A moment bootstrap for the extended Hubbard model on the stacked honeycomb lattice at n = 1

Spin-½ electrons move on an infinite three-dimensional lattice with sites A and B in each cell. Each cell's bonds, with the far end's cell offset in brackets, are of two types:
  α: A–B, B–A(1,0,0), B–A(0,1,0), with t = 1, V = 1
  β (between layers): A–A(0,0,1), B–B(0,0,1), with t = 0.5, V = 0.5
Each site has five bonds.

  H = Σ_bonds [−t T_ij + V q_i q_j] + Σ_sites (U/2) q_i²,

with T_ij = Σ_σ (c†_iσ c_jσ + h.c.) and q_i = n_i − 1. Here U = 12. There is n = 1 electron per site, and e is the ground-state energy per site. Which families of operators raise the lower bound on e most?

Bounds on e are rounded outwards (lower ones down, upper ones up). Gaps and percentages come from the rounded bounds.

For any operators O_a, the matrix ⟨O_a† O_b⟩ is positive semidefinite. The expectation values (moments) of a ground state averaged over the symmetries of H, particle–hole included, obey this. So the least energy of all symmetric moments that do, and that have the given density, is a lower bound, which a sum of squares certifies. Sites are named by position, so B100 is site B of cell (1,0,0). The equation of motion
  [c↑(A111), H] = −[c↑(B011) + c↑(B101) + c↑(B111)] − 0.5 [c↑(A110) + c↑(A112)] + 12(n↓(A111) − ½) c↑(A111) + [q(B011) + q(B101) + q(B111)] c↑(A111) + 0.5 [q(A110) + q(A112)] c↑(A111)
suggests which O to try.

Positive density matrices on single bonds, kept throughout, give e ≥ −2.4722. At that optimum the amplitudes g = ⟨c†_i↑ c_j↑⟩ around a site have Σg² = 5 × 0.4472² ≈ 1.000, above Pauli's limit ⟨n↑⟩(1 − ⟨n↑⟩) = 0.500 × 0.500 ≈ 0.250. Operators are taken from windows: those of radius 0 to 2, counted in bonds, around the sites A000 A001 hold 2, 10 and 30 sites. Taking as O every c_i and c†_i in the largest window gives −1.4785. That optimum has Σg² = 3 × 0.247² + 2 × 0.128² ≈ 0.216. The site is empty, spin up, spin down or doubly occupied with probabilities 0.0327, 0.4673, 0.4673 and 0.0327, for which Cauchy–Schwarz allows 0.4673(√0.0327 + √0.0327)² ≈ 0.061, so no state has these moments. Adding b_iσ = (2n_i,−σ − 1)c_iσ gives −0.6913. With windows of radius 0, 1 and 2 this bound is −2.4722, −0.7387 and −0.6913.

Upper bounds come from trial states. Uncorrelated sites, filled at random so as to minimize just the on-site terms, have energy 0. A Hartree–Fock state in a doubled cell (local spins up to 0.47, hardly any net spin) gives e ≤ −0.3063. Separate rods holding 7/10 of the bonds, in matrix-product states of bond dimension 120, give e ≤ −0.2896. A gap is the distance from a lower bound to −0.3063, relative to the energy 0.3063 gained over the uncorrelated sites.

Each round now tries every remaining family and keeps the best. One-site operators fill the window of radius 2, and the others that of radius 1, which has 12 bonds. Here a pair i, j is a bond; a triple i, j, k is any three connected sites; l is two bonds from i; S is the spin. Adjoints and all spin components are included. The 4-site ρ is the density matrix of the sites A000 B000 A001 B001. A ground state also has ⟨[H, O]⟩ = 0, which is tried for number-conserving O of low degree whose equation needs no new moments. Trials above a size limit were skipped. Each entry is the rise of the rounded lower bound, in percent of the distance 0.3850 from −0.6913 to the upper bound, and 0 stands for anything under 0.05.
family | new moments at first | round 1 | round 2 | round 3 | round 4 | round 5 | round 6
{n_i, n_i², S_i, c†_i c_j} | 125 | 20.9 | 0.6 | 0.7 | 0.3 | 1.5 | 0
{c_i c_i, c_i c_j} | 44 | 0 | 0 | 0 | 0 | 0 | 0
q_i c_j | 59 | 41.5 | kept | kept | kept | kept | kept
S_i c_j | 72 | 38.9 | 16.2 | kept | kept | kept | kept
c†_i c_j c_j | 58 | 1.6 | 4.7 | 1.4 | 0.6 | 0.4 | 0.1
S_i S_j | 27 | 0 | 0 | 0 | 0 | 0 | 0
S_i b_j | 72 | 35.9 | 13.2 | 5.6 | kept | kept | kept
c†_i c_j c_k | 687 | 3.7 | 6.5 | 3.9 | not tried | not tried | not tried
q_i c_l | 115 | 0.1 | 1.6 | 1.4 | 0.8 | 2.3 | kept
S_i c_l | 163 | 1.0 | 1.0 | 4.5 | 3.4 | kept | kept
4-site ρ | 160 | 7.8 | 0 | 1.2 | 1.1 | 0.7 | 0.2
⟨[H, O]⟩ = 0 | 0 | no equations | no equations | no equations | no equations | no equations | no equations
Once S_i c_j is in, the gain from S_i c_l grows from 1.0% to 4.5%. Once q_i c_j is in, the gain from c†_i c_j c_j grows from 1.6% to 4.7%.

In the ladder each row adds to those above it. The last columns are some uncertified means at one optimum. Sums and limits use their unrounded values.
added | moments | largest matrix | seconds for this solve alone | lower bound | gap | q_i² | T_ij on α | q_i q_j on α | T_ij on β | S_i·S_j on β | Σg² | its Cauchy–Schwarz limit
bonds only | 13 | 4 | <0.1 | −2.4722 | 707% | 0.276 | 1.789 | −0.276 | 1.789 | −0.543 | 1.000 | 0.200
c_i | 25 | 30 | <0.1 | −1.4785 | 383% | 0.065 | 0.989 | −0.065 | 0.513 | −0.399 | 0.216 | 0.061
b_i | 48 | 60 | <0.1 | −0.6913 | 126% | 0.120 | 0.680 | −0.120 | 0.298 | −0.276 | 0.098 | 0.105
q_i c_j | 107 | 84 | 0.1 | −0.5317 | 74% | 0.079 | 0.554 | −0.034 | 0.238 | −0.314 | 0.065 | 0.073
S_i c_j | 196 | 108 | 0.2 | −0.4694 | 53% | 0.082 | 0.537 | −0.032 | 0.200 | −0.180 | 0.059 | 0.076
S_i b_j | 313 | 132 | 0.5 | −0.4477 | 46% | 0.082 | 0.527 | −0.030 | 0.199 | −0.181 | 0.057 | 0.076
S_i c_l | 571 | 172 | 2 | −0.4346 | 42% | 0.080 | 0.517 | −0.029 | 0.184 | −0.137 | 0.054 | 0.074
q_i c_l | 794 | 212 | 3 | −0.4256 | 39% | 0.077 | 0.506 | −0.024 | 0.181 | −0.150 | 0.052 | 0.071
4-site ρ | 918 | 212 | 3 | −0.4249 | 39% | 0.077 | 0.506 | −0.025 | 0.179 | −0.146 | 0.052 | 0.071
all the others at once | 2234 | 392 | 38 | −0.4208 | 37% | 0.079 | 0.512 | −0.025 | 0.177 | −0.143 | 0.053 | 0.073
A spin with five neighbours has Σ_j S_i·S_j ≥ −1.75. In the row 'q_i c_j', a site holds a spin with probability 0.921, which allows −1.612, yet the sum is −2.026. The later rows respect this to 0.01.

From the bound −0.4249 after round 6, leaving out c_i costs 0.1259; b_i costs 0.1188; q_i c_j costs 0.0343; S_i b_j costs 0.0219; S_i c_j costs 0.0208; S_i c_l costs 0.0168; q_i c_l costs 0.0069; 4-site ρ costs 0.0007.

The gap 0.1145 of the best bound splits among the terms of H by the difference of their uncertified means:
term | coefficient per site | mean in the bound | in the best trial state | part of the gap
q_i² | 6 | 0.0791 | 0.0525 | −0.160
T_ij on α bonds | −1.5 | 0.5116 | 0.3458 | 0.249
q_i q_j on α bonds | 1.5 | −0.0247 | −0.0149 | 0.015
T_ij on β bonds | −0.5 | 0.1766 | 0.1572 | 0.010
q_i q_j on β bonds | 0.5 | −0.0049 | −0.0031 | 0.001

Result: −0.4208 ≤ e ≤ −0.3063, a gap of 37%.